When does the well e^(−r) + e^(−4r) first bind in the s wave? Pointwise and averaged bounds

Take H = −∇² − g v(r) (ħ = 1, mass ½) in the continuum in three dimensions, with v(r) = e^(−r) + e^(−4r). Bound states with ℓ = 0 appear at g = g₁, g₂, …. Write the radial function at zero energy as f/r, and bound g₁ by iterating from f₀ = 1. Compare the start 1 − e^(−2r), and the case of v multiplied by e^(−r).

Bounds are rounded outwards (lower ones down, upper ones up), and Temple's parameter ρ is rounded down. Errors and gaps come from the printed numbers.

Let h = Gf be the bounded solution of −h″ = v f with h(0) = 0. G has a positive kernel and eigenvalues 1/gⱼ, so g₁ lies between the extremes of f/Gf for any positive f (Collatz–Wielandt). Put fₙ₊₁ = Gfₙ.

v f₀ = e^(−r) + e^(−4r)
f₁ = 17/16 − e^(−r) − e^(−4r)/16
f₀/f₁ has its minimum 1/(17/16) = 16/17 ≈ 0.94118 at r = ∞, and diverges at r = 0. Indeed f₀ − (16/17)f₁ = z(16 + z³)/17 ≥ 0, with z = e^(−r).
v f₁ = 17e^(−r)/16 − e^(−2r) + 17e^(−4r)/16 − 17e^(−5r)/16 − e^(−8r)/16
f₂ = 21387/25600 − 17e^(−r)/16 + e^(−2r)/4 − 17e^(−4r)/256 + 17e^(−5r)/400 + e^(−8r)/1024
f₁/f₂ has its minimum (17/16)/(21387/25600) = 27200/21387 ≈ 1.2718 at r = ∞, and has its maximum, from the slopes, (5/4)/(389/640) = 800/389 ≈ 2.0566 at r = 0. Indeed f₁ − (27200/21387)f₂ = z(1 − z)(120208 + 11408z + 11408z² + 18921z³ + 425z⁴ + 425z⁵ + 425z⁶)/342192 ≥ 0, with z = e^(−r).
v f₂ = 21387e^(−r)/25600 − 17e^(−2r)/16 + e^(−3r)/4 + 21387e^(−4r)/25600 − 289e^(−5r)/256 + 117e^(−6r)/400 − 17e^(−8r)/256 + 1113e^(−9r)/25600 + e^(−12r)/1024
f₃ = 6771233/11059200 − 21387e^(−r)/25600 + 17e^(−2r)/64 − e^(−3r)/36 − 21387e^(−4r)/409600 + 289e^(−5r)/6400 − 13e^(−6r)/1600 + 17e^(−8r)/16384 − 371e^(−9r)/691200 − e^(−12r)/147456
f₂/f₃ has its minimum (21387/25600)/(6771233/11059200) = 9239184/6771233 ≈ 1.3645 at r = ∞, and has its maximum, from the slopes, (389/640)/(6389/15360) = 9336/6389 ≈ 1.4613 at r = 0. Then f₄ is found in the same way, but not written out.

G is symmetric, so aᵢ₊ⱼ = ∫₀^∞ v fᵢ fⱼ dr depends only on i + j, and each aₖ/aₖ₊₁ is a Rayleigh quotient above g₁.
a₀ = 1 + 1/4 = 5/4 = 1.25
a₁ = 17/16 − 1/2 + 17/64 − 17/80 − 1/128 = 389/640 = 0.6078125, a₀/a₁ = 800/389 ≈ 2.056555
a₂ = 6389/15360 ≈ 0.4159505, a₁/a₂ = 9336/6389 ≈ 1.461262
a₃ ≈ 0.2961448, a₂/a₃ ≈ 1.404551
a₄ ≈ 0.2122732, a₃/a₄ ≈ 1.395112

Temple's inequality needs a number ρ ≤ g₂. Here Tr G = ∫ r v dr = 17/16 = 1.0625, so g₁ ≤ a₁/a₂ ≤ 1.462 gives g₂ ≥ 1/(17/16 − 1/1.462) ≥ 2.64. With ρ = 2.64, g₁ ≥ (ρaₖ₊₁ − aₖ)/(ρaₖ₊₂ − aₖ₊₁) if the numerator is positive, and k = 0 gives about 0.354625/0.490297. The row for fₙ gives the extremes of fₙ₋₁/fₙ, and then Temple's lower and Rayleigh's upper bound from the unrounded moments up to a₂ₙ, each pair with its relative gap.

iterate | least ratio | greatest | gap/g₁ | Temple | Rayleigh | gap/g₁
f₁ | 0.94 | none | open | 0.72 | 1.462 | 53%
f₂ | 1.27 | 2.06 | 57% | 1.3845 | 1.3952 | 0.77%
f₃ | 1.364 | 1.462 | 7.0% | 1.39258 | 1.392979 | 0.029%
f₄ | 1.3867 | 1.405 | 1.3% | 1.392879 | 1.3928949 | 0.0011%

A validated node count gives 1.39289127 < g₁ < 1.39289128, and g₂ ≈ 6.901. Measured from the middle of that interval, the last step divided the least ratio's error by 4.7 and Rayleigh's by 24. Knowing g₂ ≥ 6.9 would raise Temple's bound at f₂ to 1.39271, and cut its error from 0.60% to 0.013%.

Starting instead from f₀ = 1 − e^(−2r):
v f₀ = e^(−r) − e^(−3r) + e^(−4r) − e^(−6r)
f₁ = 133/144 − e^(−r) + e^(−3r)/9 − e^(−4r)/16 + e^(−6r)/36
f₀/f₁ has its minimum 1/(133/144) = 144/133 ≈ 1.0827 at r = ∞, and has its maximum, from the slopes, 2/(3/4) = 8/3 ≈ 2.6667 at r = 0. Indeed f₀ − (144/133)f₁ = z(1 − z)(144 + 11z − 5z² + 4z³ + 4z⁴)/133 ≥ 0, with z = e^(−r).
v f₁ = 133e^(−r)/144 − e^(−2r) + 149e^(−4r)/144 − 17e^(−5r)/16 + 5e^(−7r)/36 − e^(−8r)/16 + e^(−10r)/36
f₂ = 875467/1254400 − 133e^(−r)/144 + e^(−2r)/4 − 149e^(−4r)/2304 + 17e^(−5r)/400 − 5e^(−7r)/1764 + e^(−8r)/1024 − e^(−10r)/3600
f₁/f₂ has its minimum (133/144)/(875467/1254400) = 10427200/7879203 ≈ 1.3234 at r = ∞, and has its maximum, from the slopes, (3/4)/(2171/4480) = 3360/2171 ≈ 1.5477 at r = 0. Indeed f₁ − (10427200/7879203)f₂ = z(1 − z)(252212368 − 123166832z + 2900416z² + 29090889z³ − 34723575z⁴ − 3206763z⁵ + 1049237z⁶ − 417088z⁷ − 417088z⁸)/1134605232 ≥ 0, with z = e^(−r).
a₀ = 1 − 2/3 + 1/4 + 1/5 − 1/3 + 1/8 = 23/40 = 0.575
a₁ = 143179/362880 ≈ 0.3945629, a₀/a₁ = 208656/143179 ≈ 1.457309
a₂ = 4316461/15375360 ≈ 0.2807389, a₁/a₂ ≈ 1.405445
So a₁/a₂ gives g₁ ≤ 1.406, an error of 0.94% instead of 5.0%, and f₁/f₂ lies between 1.323 and 1.55, a gap of 16% instead of 57%.

For v multiplied by e^(−r), from f₀ = 1:
v f₀ = e^(−2r) + e^(−5r)
f₁ = 29/100 − e^(−2r)/4 − e^(−5r)/25
f₀/f₁ has its minimum 1/(29/100) = 100/29 ≈ 3.4483 at r = ∞, and diverges at r = 0. Indeed f₀ − (100/29)f₁ = z²(25 + 4z³)/29 ≥ 0, with z = e^(−r).
v f₁ = 29e^(−2r)/100 − e^(−4r)/4 + 29e^(−5r)/100 − 29e^(−7r)/100 − e^(−10r)/25
f₂ = 121827/1960000 − 29e^(−2r)/400 + e^(−4r)/64 − 29e^(−5r)/2500 + 29e^(−7r)/4900 + e^(−10r)/2500
f₁/f₂ has its minimum (29/100)/(121827/1960000) = 568400/121827 ≈ 4.6656 at r = ∞, and has its maximum, from the slopes, (7/10)/(1331/14000) = 9800/1331 ≈ 7.3629 at r = 0. Indeed f₁ − (568400/121827)f₂ = z²(1 − z)(1075225 + 1075225z + 187100z² + 359136z³ + 359136z⁴ + 22736z⁵ + 22736z⁶ + 22736z⁷)/12182700 ≥ 0, with z = e^(−r).
a₀ = 1/2 + 1/5 = 7/10 = 0.7
a₁ = 29/200 − 1/16 + 29/500 − 29/700 − 1/250 = 1331/14000 ≈ 0.09507143, a₀/a₁ = 9800/1331 ≈ 7.362885
a₂ = 12433/700000 ≈ 0.01776143, a₁/a₂ = 66550/12433 ≈ 5.352690
a₃ ≈ 0.0034437867, a₂/a₃ ≈ 5.157529
a₄ ≈ 0.00067202994, a₃/a₄ ≈ 5.124454
Tr G = 29/100 = 0.29 and g₁ ≤ a₁/a₂ ≤ 5.353 allow ρ = 9.69. Temple's quotient at f₂ is about 0.0156089/0.00306818, so the moments give 5.087 ≤ g₁ ≤ 5.1245, while f₁/f₂ lies between 4.66 and 7.37. These gaps are 0.73% and 53% of the node count's g₁ ≈ 5.117.